Consistent marginals for the spin-(½, 5/2) XXZ sawtooth chain with single-ion anisotropy

Each cell n ∈ ℤ has spins aₙ and bₙ of lengths ½ and 5/2 (ħ = 1), and

H = Σₙ [aˣₙbˣₙ + aʸₙbʸₙ + bˣₙaˣₙ₊₁ + bʸₙaʸₙ₊₁ + 2 (aᶻₙbᶻₙ + bᶻₙaᶻₙ₊₁) + 0.5 (aˣₙaˣₙ₊₁ + aʸₙaʸₙ₊₁) + aᶻₙaᶻₙ₊₁ − (bᶻₙ)²].

Bound the ground-state energy per cell, e, by requiring a cluster's density matrix to look translation invariant.

Gaps and percentages come from the printed, rounded numbers, unless stated otherwise.

On the consecutive sites a₁, b₁, a₂, b₂, a₃ (written a₁…a₃), sharing each term equally among its copies gives

K = (1/2) (aˣ₁bˣ₁ + aʸ₁bʸ₁ + aˣ₂bˣ₂ + aʸ₂bʸ₂ + bˣ₁aˣ₂ + bʸ₁aʸ₂ + bˣ₂aˣ₃ + bʸ₂aʸ₃ + aᶻ₁aᶻ₂ + aᶻ₂aᶻ₃) + aᶻ₁bᶻ₁ + aᶻ₂bᶻ₂ + bᶻ₁aᶻ₂ + bᶻ₂aᶻ₃ + (1/4) (aˣ₁aˣ₂ + aʸ₁aʸ₂ + aˣ₂aˣ₃ + aʸ₂aʸ₃) − (1/2) [(bᶻ₁)² + (bᶻ₂)²],

whose translates add up to H. The lowest sectors of K begin at −9.057 for total Sᶻ = ±½ (42 states), −7.125 for ±3/2 (36), −8.489 for ±5/2 (28), −11.236952 for ±7/2 (20) and −8.920 for ±9/2 (12). So e ≥ −11.23696 (bounds are verified and rounded outwards). Averaged over translations, the true state has the same reduced density matrix (marginal) on a₁b₁a₂ and a₂b₂a₃, and minimizing ⟨K⟩ under that condition raises the bound to −11.187452. To see what matters, each row below requires one more operator to have the same mean on all its copies in the cluster. Each was picked for its gain and simplicity, from up to 13 tried at that step.

operator | copies' means in the previous optimal density matrix | e ≥ | part of the full gain so far | lost if only this row is dropped (from unrounded values)
aˣₙbˣₙ + aʸₙbʸₙ | −0.28, −0.19 | −11.23178 | 10% | 59%
aᶻₙ(bᶻₙ)³ | −7.67, −7.51 | −11.21180 | 51% | 78%
aᶻₙ(bᶻₙ)²aᶻₙ₊₁ | 1.477, 1.502 | −11.19823 | 78% | 39%
bˣₙaˣₙ₊₁ + bʸₙaʸₙ₊₁ | −0.14, −0.27 | −11.18777 | 99% | 21%

The multipliers of these conditions add terms that cancel between translates. Rounded, they give the certificate

K′ = 0.23 (aˣ₁bˣ₁ + aʸ₁bʸ₁) + 0.77 (aˣ₂bˣ₂ + aʸ₂bʸ₂) + 0.66 (bˣ₁aˣ₂ + bʸ₁aʸ₂) + 0.34 (bˣ₂aˣ₃ + bʸ₂aʸ₃) + aᶻ₁bᶻ₁ + aᶻ₂bᶻ₂ + bᶻ₁aᶻ₂ + bᶻ₂aᶻ₃ + 0.25 (aˣ₁aˣ₂ + aʸ₁aʸ₂) + 0.25 (aˣ₂aˣ₃ + aʸ₂aʸ₃) + 0.5 aᶻ₁aᶻ₂ + 0.5 aᶻ₂aᶻ₃ − 0.5 (bᶻ₁)² − 0.5 (bᶻ₂)² − 0.29 aᶻ₁(bᶻ₁)³ + 0.29 aᶻ₂(bᶻ₂)³ − 0.74 aᶻ₁(bᶻ₁)²aᶻ₂ + 0.74 aᶻ₂(bᶻ₂)²aᶻ₃.

The lowest sectors of K′ begin at −11.18783 for total Sᶻ = ±7/2, −11.187 for ±9/2 and −11.159 for ±11/2. So e ≥ −11.18783. The last row's −11.18777 uses the multipliers before rounding, and the full −11.187452 uses all the conditions, in separate certificates.

Matrix-product states of bond dimension χ give e ≤ −11.187414 (χ = 2) and −11.187442 (χ = 4 to 32). The best product state found has −11.000000, so the correlation energy is about 0.187442. The table's three lower bounds impose no condition, equal means for the terms of H, and equal marginals. The gap from the third to −11.187442 is given relative to the correlation energy.

best cluster tried of each length | states | no condition | terms of H | marginals | gap | time
a₁b₁a₂ | 24 | −11.287 | −11.287 | −11.287 | 53% | 0.06 s
a₁…b₂ | 144 | −11.245 | −11.1895 | −11.1894 | 1.0% | 0.2 s
a₁…a₃ | 288 | −11.23696 | −11.187464 | −11.187452 | 0.0053% | 0.3 s
a₁…b₃ | 1728 | −11.22201 | −11.187462 | −11.187449 | 0.0037% | 6 s

Hence −11.187449 ≤ e ≤ −11.187442. The lower bound comes from the marginals on a₁…b₃, by a separate certificate that is not printed.

uncertified mean (a selection) | optimum on 5 spins | on 6 | trial state
aˣₙbˣₙ + aʸₙbʸₙ | −0.186 | −0.186 | −0.186
bˣₙaˣₙ₊₁ + bʸₙaʸₙ₊₁ | −0.186 | −0.186 | −0.186
aᶻₙbᶻₙ | −1.215 | −1.215 | −1.215
bᶻₙaᶻₙ₊₁ | −1.215 | −1.215 | −1.215
aˣₙaˣₙ₊₁ + aʸₙaʸₙ₊₁ | 0.007 | 0.007 | 0.007
aᶻₙaᶻₙ₊₁ | 0.236 | 0.236 | 0.236
(bᶻₙ)² | 6.194 | 6.194 | 6.194
aᶻₙ(bᶻₙ)³ | −7.595 | −7.595 | −7.595

The optimum has entropy 1.11 bits on a₁…a₃ but 1.12 on a₁b₁a₂, a drop that no translation-invariant state can have. On a₁…b₃ the drop is 0.12 bits.

With coefficient g on O = (bᶻₙ)², equal marginals within a₁…a₃ and freshly optimized trial states with χ ≤ 16 give:

g | e ≥ | e ≤ | product state | gap | ⟨O⟩ at the optimum | in the trial state
−0.25 | −6.553667 | −6.553659 | −6.312500 | 0.0033% | 6.158 | 6.158
−0.5 | −8.095175 | −8.095167 | −7.875000 | 0.0036% | 6.173 | 6.173
−1 | −11.187452 | −11.187442 | −11.000000 | 0.0053% | 6.194 | 6.194
−1.5 | −14.288144 | −14.288134 | −14.125000 | 0.0061% | 6.208 | 6.208
−2 | −17.394390 | −17.394380 | −17.250000 | 0.0069% | 6.217 | 6.217